Closed-form bounds for a C₁₉H₁₃ radical with four hexagons in the Hubbard model

The molecule is C₁₉H₁₃, with the SMILES [CH2]C1=C2C=CC=C3C(=C)C=CC(=C23)C2=CC=CC=C12. Its 19 carbons, numbered in that order, have one π orbital each, and the 22 bonds are 1–2–…–9, 10–11–12–13, 14–15–16–17–18–19, 2–19, 3–13, 7–13, 8–10, 12–14 and 14–19. The Hamiltonian is H = −t Σ hᵢⱼ + U Σ nᵢ↑nᵢ↓, where hᵢⱼ = Σσ (c†ᵢσ cⱼσ + h.c.) hops along a bond. Here t = 1 and U = 6, so energies are in units of t.

We bracket E₀, the lowest energy of this finite lattice model with 19 π electrons, from the bond graph and its spectrum. Working figures are rounded, while bounds come from interval arithmetic.

Bounds are rounded outwards (lower ones down, upper ones up), and working figures to the nearest. Gaps and percentages come from the printed bounds.

The graph is bipartite, with the 10 atoms 1, 3, 5, 7, 9, 10, 12, 15, 17 and 19 on one sublattice and nine on the other, so by Lieb's theorem the ground state has spin 1/2. Its adjacency matrix A has one zero eigenvalue, and the others are ±x, where y = x² solves y⁹ − 22y⁸ + 198y⁷ − 954y⁶ + 2702y⁵ − 4646y⁴ + 4827y³ − 2904y² + 906y − 108 = 0. So x = 2.5643, 2.1255, 1.8585, 1.5481, 1.4142, 1 (twice), 0.8782 and 0.5336. Dropping the repulsion gives E₀ ≥ −2Σx ≥ −25.845.

At half filling the repulsion equals 3Σ(nᵢ − 1)². Give each atom all of its repulsion and half of each hop. Its d neighbours act as one orbital with hopping √d/2, so that star's lowest energy is 1.5 − √(2.25 + d). With two of degree 1, nine of degree 2 and eight of degree 3, E₀ ≥ −2×0.3028 − 9×0.5616 − 8×0.7913 = −11.9904.

Langer and Mattis's bound splits H − 28.5 by spin, into two copies of Tσ + 1.5Σsᵢ(nᵢσ − ½), where Tσ is one spin's hopping and sᵢ = 2nᵢ,−σ − 1 = ±1 is conserved. With s the diagonal matrix of those signs, each is at least −½tr√(A² + 2.25 − 1.5(As + sA)). Changing sign on one sublattice reverses only the last term, so by concavity it can be dropped:
E₀ ≥ 28.5 − tr√(A² + 2.25) ≈ 28.5 − 2(2.9708 + 2.6015 + 2.3883 + 2.1556 + 2.0615 + 2×1.8028 + 1.7382 + 1.5921) − 1.5 = −11.2272, and the certified bound is E₀ ≥ −11.228.

Counting closed walks avoids the eigenvalues. From tr A² = 44, Jensen's inequality gives E₀ ≥ 28.5 − 19√(44/19 + 2.25) ≥ −12.099. The graph has 22 bonds, 33 two-bond paths, 50 three-bond paths, eight three-armed stars and four 6-cycles, so tr A⁴ = 2×22 + 4×33 = 176 and tr A⁶ = 2×22 + 12×33 + 6×50 + 12×8 + 12×4 = 884. The Gauss rule with these moments of y = x² has nodes at the roots of 352y² − 2263y + 1980, 1.0447 and 5.3843, with weights 13.4348 and 5.5652. It can only overestimate √(y + 2.25), whose fourth derivative is negative, so E₀ ≥ −11.263, which recovers 96% of the 0.871 that Jensen lost.

For upper bounds, let the two spins fill the negative levels of −A with opposite staggered potentials ±Δ. At Δ = 2.6, with ω = √(x² + Δ²), each eigenvalue ±x contributes −x²/ω to the hopping energy and Δ/ω to the total staggered moment.

x | eigenvalues | ω | x²/ω | Δ/ω
2.5643 | 2 | 3.6518 | 1.8007 | 0.7120
2.1255 | 2 | 3.3582 | 1.3453 | 0.7742
1.8585 | 2 | 3.1959 | 1.0808 | 0.8135
1.5481 | 2 | 3.0260 | 0.7920 | 0.8592
1.4142 | 2 | 2.9597 | 0.6757 | 0.8785
1.0000 | 4 | 2.7857 | 0.3590 | 0.9333
0.8782 | 2 | 2.7443 | 0.2810 | 0.9474
0.5336 | 2 | 2.6542 | 0.1073 | 0.9796
0.0000 | 1 | 2.6000 | 0.0000 | 1.0000

The hopping energy is −13.6016, and the moment per atom is m = 0.87695. Each atom's double occupancy is (1 − mᵢ²)/4, and uneven moments only lower the total, so this spin-density wave's repulsion is at most 28.5(1 − m²) ≈ 6.5823, and E₀ ≤ −7.019. A self-consistent unrestricted determinant reaches −7.047, with |n↑ − n↓| = 0.95 (1, 9), 0.89 (4, 5, 6, 10, 11, 15, 16, 17, 18), 0.85 (13) and 0.84 (2, 3, 7, 8, 12, 14, 19) on the atoms in brackets.

A product of singlets puts the six-electron ground state on the hexagons {3, 4, 5, 6, 7, 13} and {14, 15, 16, 17, 18, 19} (at most −2.6485 each) and the two-electron one on 1–2, 8–10 and 11–12 (3 − √13 = −0.6056 each), and leaves one electron on atom 9. The other seven bonds average to zero, so E₀ ≤ −7.113.

With the product of singlets, −11.228 ≤ E₀ ≤ −7.113, a gap of 58% of that state's binding energy from separate atoms. Redoing the closed-form constructions at other U gives:

U | E₀ ≥ | ≤ spin-density wave | ≤ product of singlets | gap to the best of these
0.5 | −23.716 | −23.476 | −19.847 | 1.0%
1 | −21.821 | −21.116 | −17.886 | 3.3%
2 | −18.651 | −16.472 | −14.527 | 13%
4 | −14.160 | −10.039 | −9.822 | 41%
8 | −9.212 | −5.362 | −5.512 | 67%
16 | −5.201 | −2.732 | −2.859 | 82%